Adsorbed layer on the centred rectangular lattice, with a hard core, V₂, V₄ and V₅

The infinite centred rectangular lattice consists of the integer points (x, y) with x + y even, with metric R² = x² + 2y². Each site has an occupation n = 0 or 1, and H = Σ V nᵢnⱼ, counting each pair once, with couplings labelled by symmetry class. No two particles may form a pair of class 1. The particles model adatoms on the long-bridge sites of a bcc(110) face, ignoring any lower symmetry of the substrate.

class | R² | example | pairs per site
1 | 3 | (0,0) to (1,1) | 2
2 | 4 | (0,0) to (2,0) | 1
4 | 11 | (0,0) to (3,1) | 2
5 | 12 | (0,0) to (2,2) | 2

Bound the least energy per site E₀ at each coverage θ from 0 to close packing, for (V₂, V₄, V₅) = (6, −3, 2), (−5, −1, 1), (6, 1, 5), (3, 2, 2), (5, 3, 1), (6, 3, −1) and (10, 1, −1).

With spatial averages θ = ⟨n⟩ and P = ⟨nᵢnⱼ⟩, the energy per site is E = V₂P₂ + 2V₄P₄ + 2V₅P₅. An inequality that holds in every state of a small cluster can be averaged over all the cluster's symmetry images. That makes it a linear constraint on these moments in any configuration, periodic or not. Below, a, b, c, … are the values on a cluster's sites, in order, and brackets give the classes of their pairs. Coexisting domains of two structures attain the chord between their points (θ, E). Kanamori's method proves a chord to be E₀ by writing E minus the chord as a sum of nonnegative terms.

For (6, −3, 2), E = 6P₂ − 6P₄ + 4P₅. A search of periodic cells suggests these structures, with moments (θ, P₂, P₄, P₅):
I: the empty lattice; (0, 0, 0, 0); E = 0
II: particles only where x ≡ 0 mod 3 (3-site cell); (1/3, 0, 1/3, 0); E = −2
III: particles only where x ≡ 0 mod 2 (2-site cell); (1/2, 1/2, 0, 1/2); E = 5

On the triangle a (−2,0), b (0,0), c (1,1) [bc excluded; ab in class 2; ac in 4], the integer N = b+c−a has ⟨N⟩ = θ and ⟨N²⟩ = 3θ − 2P₂ − 2P₄, so N(N−1) ≥ 0 gives L₁ = θ − P₂ − P₄ ≥ 0.
Chord I–II is exact, as E + 6θ = 6L₁ + 12P₂ + 4P₅ ≥ 0.
On the straight row a (0,0), b (1,1), c (2,2) [ab, bc excluded; ac in 5], (a+b+c−1)(a+b+c−2) ≥ 0 gives L₂ = 1 − 3θ + P₅ ≥ 0.
On (0,0), (2,0), (1,1) [ac, bc excluded; ab in 2], (a+b+c−1)(a+b+c−2) ≥ 0 gives L₃ = 1 − 3θ + P₂ ≥ 0.
Chord II–III is exact, as E − (42θ − 16) = 6L₁ + 4L₂ + 12L₃ ≥ 0.
Also 1/2 − θ = (1/2)L₁ + (1/2)L₃ + (1/2)P₄, so III is close-packed.

So at chemical potential μ the ground state has θ = 1/3 for −6 < μ < 42. A linear program at fixed θ also bounds E₀, starting from the range that the one-site moment leaves each term alone (Fréchet's inequalities). The table gives its bound at the θ of II and III as larger clusters are admitted, and the worst gap there, relative to |E| = 5 of III.

θ | 1/3 | 1/2 | gap
each term alone (Fréchet) | −2 | −3 | 160%
plus L on ≤ 3 sites | −2 | 5 | 0

For (−5, −1, 1), E = −5P₂ − 2P₄ + 2P₅. The candidates are:
I: θ = 0, E = 0
IV: particles only where y ≡ 0 mod 3 (3-site cell); (1/3, 1/3, 0, 0); E = −5/3
III: θ = 1/2, E = −3/2

Chord I–IV is exact, as E + 5θ = 5L₁ + 3P₄ + 2P₅ ≥ 0.
Chord IV–III is exact, as E − (θ − 2) = 5L₁ + 2L₂ + 3P₄ ≥ 0.
So θ = 1/3 for −5 < μ < 1. At θ = 1/3 the linear program's bound, with Fréchet's inequalities always kept, drops from −5/3 to −7/3 without L₁. No other single L matters there.

For (6, 1, 5), E = 6P₂ + 2P₄ + 10P₅. The candidates are:
I: θ = 0, E = 0
V: particles only where x ≡ 0 mod 4 (4-site cell); (1/4, 0, 0, 0); E = 0
II: θ = 1/3, E = 2/3
III: θ = 1/2, E = 8

Chord I–V is exact, as E = 6P₂ + 2P₄ + 10P₅ ≥ 0.
On the parallelogram a (0,0), b (2,0), c (−1,1), d (1,1) [ac, ad, bd excluded; ab, cd in 2; bc in 4], N = a+b+c+d has ⟨N⟩ = 4θ and ⟨N²⟩ = 4θ + 4P₂ + 2P₄, so (N−1)(N−2) ≥ 0 gives L₄ = 1 − 4θ + 2P₂ + P₄ ≥ 0.
Chord V–II is exact, as E − (8θ − 2) = 2L₄ + 2P₂ + 10P₅ ≥ 0.
Chord II–III is exact, as E − (44θ − 14) = 10L₂ + 2L₃ + 2L₄ ≥ 0.
So θ = 1/4 for 0 < μ < 8 and θ = 1/3 for 8 < μ < 44. At θ = 1/2 the linear program's bound drops from 8 to 3 without L₂. No other single L matters there.

For (3, 2, 2), E = 3P₂ + 4P₄ + 4P₅. The candidates are:
I: θ = 0, E = 0
V: θ = 1/4, E = 0
IV: θ = 1/3, E = 1
III: θ = 1/2, E = 7/2

Chord I–V is exact, as E = 3P₂ + 4P₄ + 4P₅ ≥ 0.
On a (−1,−1), b (0,0), c (2,0), d (1,1) [ab, bd, cd excluded; bc in 2; ac in 4; ad in 5], N = a+b+c+d has ⟨N⟩ = 4θ and ⟨N²⟩ = 4θ + 2P₂ + 2P₄ + 2P₅, so (N−1)(N−2) ≥ 0 gives L₅ = 1 − 4θ + P₂ + P₄ + P₅ ≥ 0.
Chord V–IV is exact, as E − (12θ − 3) = 3L₅ + P₄ + P₅ ≥ 0.
Chord IV–III is exact, as E − (15θ − 4) = L₂ + 3L₅ + P₄ ≥ 0.
So θ = 1/4 for 0 < μ < 12 and θ = 1/3 for 12 < μ < 15.

For (5, 3, 1), E = 5P₂ + 6P₄ + 2P₅. The candidates are:
I: θ = 0, E = 0
V: θ = 1/4, E = 0
III: θ = 1/2, E = 7/2

Chord I–V is exact, as E = 5P₂ + 6P₄ + 2P₅ ≥ 0.
Chord V–III is exact, as E − (14θ − 7/2) = (3/2)L₄ + 2L₅ + (5/2)P₄ ≥ 0.
So θ = 1/4 for 0 < μ < 14.

For (6, 3, −1), E = 6P₂ + 6P₄ − 2P₅. The candidates are:
I: θ = 0, E = 0
VI: particles only at (0,0), with periods (2,2), (2,−2) (4-site cell); (1/4, 0, 0, 1/4); E = −1/2
III: θ = 1/2, E = 2

On (0,0), (2,2) [in class 5], L₆ = ⟨b(1−a)⟩ = θ − P₅ ≥ 0.
Chord I–VI is exact, as E + 2θ = 2L₆ + 6P₂ + 6P₄ ≥ 0.
Chord VI–III is exact, as E − (10θ − 3) = 3L₄ + 2L₆ + 3P₄ ≥ 0.
So θ = 1/4 for −2 < μ < 10.

For (10, 1, −1), E = 10P₂ + 2P₄ − 2P₅. The candidates are:
I: θ = 0, E = 0
VI: θ = 1/4, E = −1/2
II: θ = 1/3, E = 2/3
III: θ = 1/2, E = 4

Chord I–VI is exact, as E + 2θ = 2L₆ + 10P₂ + 2P₄ ≥ 0.
On (1,−1), (0,0), (3,1) [ab excluded; bc in 4; ac in 5], (a+b−c)(a+b−c−1) ≥ 0 gives L₇ = θ − P₄ − P₅ ≥ 0.
Chord VI–II is exact, as E − (14θ − 4) = 4L₄ + 2L₇ + 2P₂ ≥ 0.
Chord II–III is exact, as E − (20θ − 6) = 2L₃ + 4L₄ + 2L₇ ≥ 0.
So θ = 1/4 for −2 < μ < 14 and θ = 1/3 for 14 < μ < 20.

The searches whose results were kept took 0.01 s, with candidate clusters and inequalities already listed.